The spin of six strongly repelling electrons on a seven-site cluster with 14 bonds

The seven sites have one orbital each, and the 14 bonds are 1–2–3–4–5–6, 1–3, 1–5, 1–7, 2–5, 2–7, 3–6, 3–7, 4–6 and 5–7. The Hamiltonian is H = −t Σ hᵢⱼ + U Σ nᵢ↑nᵢ↓, where hᵢⱼ = Σσ (c†ᵢσ cⱼσ + h.c.) hops along a bond. Here t = 1, so energies are in units of t.

This finite Hubbard model holds six electrons, and E(S) is its lowest energy with total spin S. Which spin does the ground state have at large U, and from which U on can that be proved?

Each U that suffices for the proof is rounded up, as are bounds marked ≤. Ratios come from the printed numbers.

The one-electron levels are −4.117176, −1.368173, 0, 1 (three times) and 2.485349. The fully polarized state fills the lowest six, for an energy of −2.4853 at any U. There is one hole, and the product of the matrix elements −t is negative around the loop through sites 1, 2 and 3, so Nagaoka's sign condition fails. Let T be the hopping, P project on states with no doubly occupied site, and Q = 1 − P. At U = ∞ only PTP is left.

S | multiplets in P | in Q | lowest of T | lowest of PTP
0 | 35 | 455 | −10.9707 | −3.0000
1 | 63 | 525 | −9.9707 | −3.1055
2 | 35 | 105 | −7.6025 | −2.8741
3 | 7 | 0 | −2.4853 | −2.4853

The triplet wins at U = ∞, and since that state feels no repulsion, its energy E* ≈ −3.1055 is an upper bound at every U. For another spin, let γ be the height of PTP above E*, and κ the depth of T below E*, so that Q(H − E*)Q ≥ U − κ. With B = QTP, the Schur complement shows that this spin lies above E* once U > κ + ‖B(PTP − E*)⁻¹B†‖, and more crudely once U > κ + ‖B‖²/γ. For S = 0 the crude value is about 7.8652 + 27.77/0.1055. Keeping all of QHQ gives the exact U at which the spin passes E*. Each value is rounded up and verified (0.1 s in all), and covers every larger U. S = 3 has no states in Q, and stays above E*.

S | κ | γ | ‖B‖² | U that suffices: crude | with the resolvent | with all of QHQ
0 | 7.8652 | 0.1055 | 27.77 | 272 | 261 | 252
2 | 4.4970 | 0.2314 | 18.00 | 82.3 | 65.1 | 59.7

So the ground state is a triplet for every U ≥ 252. The crude test asks for 1.08 times that, and the resolvent for 1.04 times. The triplet's own energy is lower at finite U, and an upper bound found at one U holds for all smaller U. Using it in place of E* extends the proof a step at a time.

from U | E(1) ≤ | first other spin to reach it | proved down to U
252 | −3.1940 | 0 | 136
136 | −3.2690 | 0 | 97.8
97.8 | −3.3324 | 0 | 78.9
78.9 | −3.3862 | 0 | 67.7
67.7 | −3.4321 | 0 | 60.4
60.4 | −3.4710 | 0 | 55.3
55.3 | −3.5041 | 0 | 51.6
51.6 | −3.5322 | 0 | 48.8

Together these prove S = 1 for all U ≥ 48.8, where we stop. Uncertified values of E(S) − E*, for the spins that depend on U, are:

U | S = 0 | S = 1 | S = 2
10 | −2.108 | −1.991 | −1.080
20 | −1.126 | −1.067 | −0.449
50 | −0.413 | −0.440 | −0.044
100 | −0.157 | −0.222 | 0.093
200 | −0.027 | −0.111 | 0.162
500 | 0.052 | −0.045 | 0.204
1000 | 0.079 | −0.022 | 0.218

Other electron numbers N < 7 go the same way.

N | E* | other S | κ | γ | ‖B‖² | U with the resolvent | with all of QHQ
2 | −6.8429 (S = 0) | 1 | −1.3576 | 1.3576 | 0.00 | 0 | 0
3 | −7.2758 (S = 1/2) | 3/2 | −1.7905 | 1.7905 | 0.00 | 0 | 0
4 | −6.6748 (S = 0) | 1 | 2.9277 | 0.6206 | 20.08 | 31.8 | 25.7
4 | the same | 2 | −2.1895 | 2.1895 | 0.00 | 0 | 0
5 | −5.2176 (S = 1/2) | 3/2 | 3.3849 | 0.2176 | 18.71 | 79.8 | 73.4
5 | the same | 5/2 | −1.7323 | 1.7323 | 0.00 | 0 | 0